Landau levels with both Rashba and Dresselhaus coupling

An electron in the continuum plane has H = ½π² + (σ_xπ_y − σ_yπ_x) + 0.8(σ_xπ_x − σ_yπ_y) + ½σ_z, with π = p + ½(−y, x) for a field B = 1, Pauli matrices σ and ħ = m = e = 1. With n the Landau index, the parity (−1)ⁿσ_z is conserved. Enclose E, the lowest Landau level of parity −1.

Bounds, including intermediate ones, are rounded outwards (lower ones down, upper ones up). Relative gaps and percentages come from the printed numbers.

The state (n, σ_z) has energy (n + ½) + ½σ_z. The Rashba term joins (n, ↑) to (n + 1, ↓), with the squared element 2·1·1²(n + 1) = 2(n + 1). The Dresselhaus term joins (n, ↓) to (n + 1, ↑), with 1.28(n + 1). The sector is a chain with energies aᵢ and bonds bᵢ from i to i + 1:
i | n, spin | aᵢ | bᵢ²
0 | 0, ↓ | 0 | 1.28
1 | 1, ↑ | 2 | 4
2 | 2, ↓ | 2 | 3.84
3 | 3, ↑ | 4 | 8
4 | 4, ↓ | 4 | 6.4
5 | 5, ↑ | 6 | 12
6 | 6, ↓ | 6 | 8.96
7 | 7, ↑ | 8 | 16
8 | 8, ↓ | 8 | 11.52
9 | 9, ↑ | 10 | 20
10 | 10, ↓ | 10 | 14.08
11 | 11, ↑ | 12 | 24
12 | 12, ↓ | 12 | 16.64
13 | 13, ↑ | 14 | 28

Completing the square on the lowering operator leaves 0.5 + 0.5 − 2 = −1 for ↑ and 0.5 − 0.5 − 1.28 = −1.28 for ↓, so H ≥ −1.28.

Cutting the chain gives upper bounds. For lower bounds, Cauchy–Schwarz trades each bond b of the tail for shifts −w and −b²/w of its two sites. If the tail then stays above ε, there are at most as many levels below ε as negative pivots dᵢ = aᵢ − ε − bᵢ²/dᵢ₊₁.

Keep 6 sites, with w alternating between 2.1 and 1.3 from b₅ on. Site 6 becomes 6 − 1.3 − 12/2.1 ≥ −1.015, and site 7 becomes 8 − 2.1 − 8.96/1.3 ≥ −0.993. Every two sites these rise by 0.095 and 0.031. At ε = −1.167:
  d₅ = 7.167 − 2.1 ≈ 5.067
  d₄ = 5.167 − 6.4/5.067 ≈ 3.90393
  d₃ = 5.167 − 8/3.90393 ≈ 3.11778
  d₂ = 3.167 − 3.84/3.11778 ≈ 1.93535
  d₁ = 3.167 − 4/1.93535 ≈ 1.1002
  d₀ = 1.167 − 1.28/1.1002 ≈ 0.0036
With no negative pivots, E ≥ −1.167. The plain cut at ε = −1.146 has
  d₅ = 7.146
  d₄ = 5.146 − 6.4/7.146 ≈ 4.2504
  d₃ = 5.146 − 8/4.2504 ≈ 3.2638
  d₂ = 3.146 − 3.84/3.2638 ≈ 1.9695
  d₁ = 3.146 − 4/1.9695 ≈ 1.115
  d₀ = 1.146 − 1.28/1.115 ≈ −0.0020
With one negative pivot, E ≤ −1.146.

Keep 12 sites, with w alternating between 2.1 and 1.3 from b₁₁ on. Site 12 becomes 12 − 1.3 − 24/2.1 ≥ −0.7285715, and site 13 becomes 14 − 2.1 − 16.64/1.3 ≥ −0.9000000. Every two sites these rise by 0.095 and 0.031. At ε = −1.1650730:
  d₁₁ = 13.165073 − 2.1 ≈ 11.065073
  d₁₀ = 11.165073 − 14.08/11.065073 ≈ 9.89260059968
  d₉ = 11.165073 − 20/9.89260059968 ≈ 9.14335992279
  d₈ = 9.165073 − 11.52/9.14335992279 ≈ 7.9051422855
  d₇ = 9.165073 − 16/7.9051422855 ≈ 7.1410740102
  d₆ = 7.165073 − 8.96/7.1410740102 ≈ 5.9103597752
  d₅ = 7.165073 − 12/5.9103597752 ≈ 5.1347397451
  d₄ = 5.165073 − 6.4/5.1347397451 ≈ 3.9186612406
  d₃ = 5.165073 − 8/3.9186612406 ≈ 3.1235594552
  d₂ = 3.165073 − 3.84/3.1235594552 ≈ 1.9357062935
  d₁ = 3.165073 − 4/1.9357062935 ≈ 1.098643804
  d₀ = 1.165073 − 1.28/1.098643804 ≈ 0.00000021
With no negative pivots, E ≥ −1.1650730. The plain cut at ε = −1.1650717 has
  d₁₁ = 13.1650717
  d₁₀ = 11.1650717 − 14.08/13.165 ≈ 10.096
  d₉ = 11.1650717 − 20/10.096 ≈ 9.184
  d₈ = 9.1650717 − 11.52/9.184 ≈ 7.9107
  d₇ = 9.1650717 − 16/7.9107 ≈ 7.1425
  d₆ = 7.1650717 − 8.96/7.1425 ≈ 5.910609
  d₅ = 7.1650717 − 12/5.910609 ≈ 5.134824
  d₄ = 5.1650717 − 6.4/5.134824 ≈ 3.91868039
  d₃ = 5.1650717 − 8/3.91868039 ≈ 3.1235681315
  d₂ = 3.1650717 − 3.84/3.1235681315 ≈ 1.9357084083
  d₁ = 3.1650717 − 4/1.9357084083 ≈ 1.0986447615
  d₀ = 1.1650717 − 1.28/1.0986447615 ≈ −0.000000073
With one negative pivot, E ≤ −1.1650717.

In exact arithmetic, with gaps relative to the cyclotron energy 1:
sites | first w | lower | upper | relative gap | seconds
1 | 1.3 | −1.4 | 0.1 | 1.5 | 0.03
2 | 2.2 | −1.24 | −0.50 | 0.74 | 0.03
3 | 1.3 | −1.20 | −0.86 | 0.34 | 0.03
4 | 2.1 | −1.18 | −1.02 | 0.16 | 0.04
5 | 1.3 | −1.169 | −1.114 | 0.055 | 0.03
6 | 2.1 | −1.167 | −1.146 | 0.021 | 0.03
8 | 2.1 | −1.1652 | −1.1638 | 0.0014 | 0.04
10 | 2.1 | −1.165076 | −1.165024 | 5.2e-5 | 0.04
12 | 2.1 | −1.1650730 | −1.1650717 | 1.3e-6 | 0.04
15 | 1.3 | −1.1650728877 | −1.1650728856 | 2.1e-9 | 0.04

The eigenstate's weights on sites 0 to 11 are about 0.25314, 0.26845, 0.28658, 0.11279, 0.05876, 0.01426, 0.00490, 8.6e-4, 2.2e-4, 3.0e-5, 6.2e-6 and 7.0e-7 (uncertified). They give ⟨σ_z⟩ ≈ −0.207. Second-order perturbation theory from site 0 gives 0 − 1.28/2 ≈ −0.640, which is above the best upper bound by 53% of 1.

The first three levels of each parity:
parity | level | lower | upper
+1 | 1 | −1.15342 | −1.15341
+1 | 2 | −0.12718 | −0.12717
+1 | 3 | 0.97555 | 0.97556
−1 | 1 | −1.16508 | −1.16507
−1 | 2 | −0.24546 | −0.24545
−1 | 3 | 0.65834 | 0.65835
The ground level has parity −1, and the first gap lies between 0.01165 and 0.01167, against 1 without spin–orbit coupling.